Band bottom of a hexagonal array of quantum dots with space group P3₁

A particle in the infinite continuum has H = −∇²/(4π²) + V. The cell is spanned by two unit vectors 120° apart and a perpendicular one of length 1. With centres in fractional coordinates, V = −12 in balls of radius 0.08 centred at (1/6, 1/2, 2/3), (1/3, 5/6, 1/3) and (1/2, 2/3, 0); V = −12 in balls of radius 0.16 centred at (0, 1/4, 1/12), (1/4, 0, 3/4) and (3/4, 3/4, 5/12); and V = 0 elsewhere. Bound its least energy E₀.

Bounds are rounded outwards (lower ones down, upper ones up), and each term in a sum's upper bound is rounded up. Percentage widths come from the printed numbers.

The balls fill f = 3×(4π/3)×0.08³/(√3/2) ≈ 0.007429 and 3×(4π/3)×0.16³/(√3/2) ≈ 0.059435 of the cell. So ⟨V⟩ ≈ −0.8024, its variance is σ² ≈ 8.9846, and −12 ≤ E₀ ≤ −0.80. Wave vectors are listed in the reciprocal basis, so exp(2πi G·r) is periodic for integers G = (h, j, l), and |G|² = (4/3)[h² + hj + j² + 0.75l²]. The ground state is periodic, and every wave but the constant has kinetic energy t = |G|² ≥ 1. Temple's bound fails, since 1 − 12 doesn't exceed ⟨V⟩. Capping all those t at 1 lowers H to 1 + V minus the projector on the constant. So E is a lower bound if 1 + V − E is positive, with harmonic mean at least 1. At E = −11.08 that mean is 1/(0.007429/0.08 + 0.059435/0.08 + 0.933136/12.08) ≈ 1.095.

The Fourier coefficients are V(G) = Σ V f F S, where F = 3(sin x − x cos x)/x³ at x = 2π|G| × radius, and S is the mean of exp(−2πi G·r) over the centres. Let w sum |V(G)|² over a set of equivalent G, so that by Parseval the w total σ². Among the first shells, it vanishes for (0, 0, 1) and (0, 0, 2). Off the constant, H ≥ t − 12, so by the Schur complement any E below −11 with Σ w/(t − 12 − E) ≤ ⟨V⟩ − E is a lower bound. Try E = −11.01, with F and w calculated from unrounded values:

G | count | t | x | F | S | w | w/(t − 0.99) ≤
(1, 0, 0) | 6 | 4/3 | 0.58, 1.16 | 0.967, 0.872 | −0.333 − 0.577i, 0.333 | 0.2060 | 0.600
(1, 0, 1) | 6 | 7/3 | 0.77, 1.54 | 0.942, 0.783 | −0.333 + 0.577i, 0.789 − 0.455i | 1.2754 | 0.950
(0, 1, 1) | 6 | 7/3 | 0.77, 1.54 | 0.942, 0.783 | 0.167 − 0.289i, −0.244i | 0.15584 | 0.117
(1, 1, 0) | 6 | 4 | 1.01, 2.01 | 0.903, 0.650 | 0.167 − 0.289i, −0.333 − 0.667i | 0.78182 | 0.260
(2, −1, 1) | 6 | 5 | 1.12, 2.25 | 0.879, 0.578 | −0.333 − 0.577i, 0.333 − 0.333i | 0.2744 | 0.069
(1, 1, 1) | 6 | 5 | 1.12, 2.25 | 0.879, 0.578 | −0.333 − 0.577i, 0.455 − 0.122i | 0.2113 | 0.053

The remaining 6.08, or 68% of σ², has t ≥ 16/3 and adds at most 1.400. The total, 3.449, is under ⟨V⟩ − E ≥ 10.207, so E₀ ≥ −11.01, which beats −11.08.

Now keep all waves below t = Λ, and write [g] for a function's matrix in them. Schur's bound subtracts ([V²] − [V]²)/(Λ − 12 − E) from [V]. Capping the kinetic energy at Λ replaces [V] by [1/(Λ + V − E)]⁻¹ − Λ + E, since a positive g is at least [1/g]⁻¹. Either way, E is a lower bound if t plus that matrix has no eigenvalue below E.

waves | Λ | Ritz (upper) | Schur | capped | width/(⟨V⟩ − E₀) | time
1 | 1 | −0.80 | −11.82 | −11.08 | 186% | 5 ms
21 | 4 | −2.03 | −11.20 | −8.79 | 122% | 11 ms
59 | 19/3 | −3.97 | −10.73 | −7.78 | 69% | 26 ms
145 | 12 | −5.69 | −8.11 | −6.89 | 22% | 92 ms
405 | 25 | −6.29 | −6.63 | −6.55 | 4.7% | 0.8 s
1057 | 44 | −6.33 | −6.48 | −6.45 | 2.2% | 11 s

So −6.45 ≤ E₀ ≤ −6.33. The table's percentages take ⟨V⟩ − E₀ as 5.5276. From 145 waves on, the width falls about as Λ^−1.8. The Ritz state has kinetic energy 4.0, and 0.00099% and 86% of its weight in the two sets of balls, which fill 0.74% and 5.9%.

Second-order perturbation theory has Σw/t ≈ 0.1545 + 0.5466 + 0.0668 + 0.1955 + 0.0549 + 0.0423, plus at most 1.140. Its energy, in [−3.01, −1.86], is provably too high.

At other strengths:

V scaled by | ⟨V⟩ | capped, one wave | E₀ from 405 waves
−1 | 0.80 | 0.06 | [0.267, 0.292]
0.25 | −0.20 | −2.10 | [−0.397, −0.384]
1 | −0.80 | −11.08 | [−6.55, −6.29]
4 | −3.21 | −47.07 | [−41.3, −40.1]